Seven quantum particles joined as a network of 8 bonds: bounds from springs

Seven distinguishable particles of mass 1, except that numbers 1 and 2 have mass 4, move in the three-dimensional continuum at zero total momentum. They are bonded along 12, 15, 25, 35, 36, 37, 45, 46, and H = Σpᵢ²/2mᵢ + Σ_bonds v(r), with ħ = 1. Bound the ground-state energy E for v = √r and v = r.

Bounds are rounded outwards (lower ones down, upper ones up), and the constants in their formulas in the safe direction. Percentages come from the printed numbers.

If the kinetic energy is at least Σap², with each p conjugate to its bond, then E is at least the sum of the lowest levels e(a) of ap² + v. The naive split divides each particle's 1/2m equally among its bonds. Any springs kr²/2 on the bonds give a split that wastes nothing: if their ground state has ⟨r²⟩ = (3/2)D on a bond, then a = kD²/2 and p = Σₗ⟨rₗ·r⟩pₗ/⟨r²⟩ (optimized Hall–Post). In the tables D, a and e are rounded down in turn, and sums count each bond of a row. For k = 1 the normal modes' z = ω² solve (4z − 3)(4z⁵ − 49z⁴ + 210z³ − 378z² + 262z − 52) = 0, and are 0.326, 0.750, 0.924, 2.56, 3.23, 5.20, so Σω = ΣD ≈ 8.08.
bonds | naive a | D | a
12 | 1/16 + 1/16 = 1/8 | 0.57735 | 0.16666
15, 25 | 1/16 + 1/8 = 3/16 | 0.80112 | 0.32089
35 | 1/6 + 1/8 = 7/24 | 1.07903 | 0.58215
36 | 1/6 + 1/4 = 5/12 | 1.16949 | 0.68385
37 | 1/6 + 1/2 = 2/3 | 1.32219 | 0.87409
45 | 1/4 + 1/8 = 3/8 | 1.12738 | 0.63549
46 | 1/4 + 1/4 = 1/2 | 1.20092 | 0.72110

For v = √r, scaling gives e(a) ≥ 1.83339 a^(1/5). The best springs obey k ∝ 1/D^(3/4), solved by iteration (0.06 s) and rounded.
bond | naive e | e at k = 1 | tuned k | D | a | e
12 | 1.209 | 1.28121 | 1 | 0.60633 | 0.18381 | 1.30655
15 (×2) | 1.311 | 1.46058 | 0.72 | 0.94687 | 0.32276 | 1.46228
35 | 1.432 | 1.64536 | 0.5 | 1.51975 | 0.57741 | 1.64267
36 | 1.538 | 1.69920 | 0.46 | 1.72094 | 0.68117 | 1.69787
37 | 1.690 | 1.78470 | 0.4 | 2.07496 | 0.86109 | 1.77936
45 | 1.506 | 1.67446 | 0.48 | 1.60629 | 0.61924 | 1.66581
46 | 1.596 | 1.71733 | 0.45 | 1.77620 | 0.70984 | 1.71193
Summing over bonds gives E ≥ 11.593 (naive), 12.72342 (k = 1) and 12.72875 (tuned k). Parabolas α + 0.368 kr²/2 that touch v lie above it, so envelope theory gives Σα + (3/2)Σω ≤ 8.080 + 8.883 × √0.368, and E ≤ 13.469. A Gaussian with variances sD has ⟨H⟩ ≤ 2.2207/s + 10.596 s^(1/4), so E ≤ 12.786 at s = 0.868. Write it as exp(−ρ²/4s). Any function of this hyperradius ρ sees at most −0.49349∇² + 5.1987 √ρ in 18 dimensions, the operator that reproduces those terms, so E ≤ 12.775.
Thus 12.72875 ≤ E ≤ 12.775. Relative to the best upper bound, the three splits fall short by 9.3%, 0.40% and 0.36%, and the envelope misses by 5.4%. Tuning the springs closes 10% of the gap left at k = 1.

For v = r, scaling gives e(a) ≥ 2.3381 a^(1/3). The best springs obey k ∝ 1/√D, solved by iteration (0.06 s) and rounded.
bond | naive e | e at k = 1 | tuned k | D | a | e
12 | 1.169 | 1.28668 | 1 | 0.59549 | 0.17730 | 1.31350
15 (×2) | 1.338 | 1.60071 | 0.82 | 0.88532 | 0.32135 | 1.60148
35 | 1.550 | 1.95227 | 0.67 | 1.31536 | 0.57960 | 1.94942
36 | 1.746 | 2.05991 | 0.64 | 1.46050 | 0.68257 | 2.05863
37 | 2.042 | 2.23553 | 0.59 | 1.71411 | 0.86676 | 2.22927
45 | 1.686 | 2.01016 | 0.66 | 1.37997 | 0.62842 | 2.00268
46 | 1.855 | 2.09666 | 0.63 | 1.50512 | 0.71359 | 2.08935
Summing over bonds gives E ≥ 12.724 (naive), 14.84263 (k = 1) and 14.84581 (tuned k). Parabolas α + 1.08 kr²/2 that touch v lie above it, so envelope theory gives Σα + (3/2)Σω ≤ 5.228 + 10.101 × √1.08, and E ≤ 15.726. A Gaussian with variances sD has ⟨H⟩ ≤ 2.5252/s + 13.915 √s, so E ≤ 14.889 at s = 0.509. Functions of its hyperradius see at most −0.56116∇² + 3.3257 ρ in 18 dimensions, so E ≤ 14.880.
Thus 14.84581 ≤ E ≤ 14.880. Relative to the best upper bound, the three splits fall short by 14%, 0.25% and 0.23%, and the envelope misses by 5.7%. Tuning the springs closes 9% of the gap left at k = 1.